Pairing the squares of a quadratic Hamiltonian

A particle in the plane has coordinates x, y and momenta p, q, with [x, p] = [y, q] = i. Find the lowest energy E₀ of H = (−3y + p + q)² + q² + (2x + q)² + (2y)².

E₀ is rounded down, and the product state's energy is rounded up. Percentages come from the rounded numbers as printed.

Number the squared operators in order, with [Lⱼ, Lₖ] = icⱼₖ. Then Lⱼ² + Lₖ² ≥ |cⱼₖ|, the difference being (Lⱼ ± iLₖ)†(Lⱼ ± iLₖ). The pairings give
  c₁₂ = −3 and c₃₄ = −2: H ≥ 5
  c₁₃ = −2 − 3 = −5 and c₄₂ = 2: H ≥ 7
  c₁₄ = −2 and c₂₃ = 0: H ≥ 2

Rotating L₂, L₃ and L₄ keeps H, and turns the first pairing's bound into n·(e ± b) for any unit vector n, where e and b are the two columns above. A rotation of all four makes two pairs that commute with each other, so the best n is sharp. Here e + b = (−5, −3, −2) and e − b = (−1, −7, −2), with squared lengths 38 and 54. So E₀ = 3√6 > 7.348.

With symmetrized products, H = 4x² + 4xq + 13y² − 6yp − 6yq + p² + 2pq + 3q². The best centred product state has √(4·1) + √(13·3 − 3²) = 2 + √30 < 7.478, which is 1.8% too high, while the best plain pairing, 7, is 4.7% too low.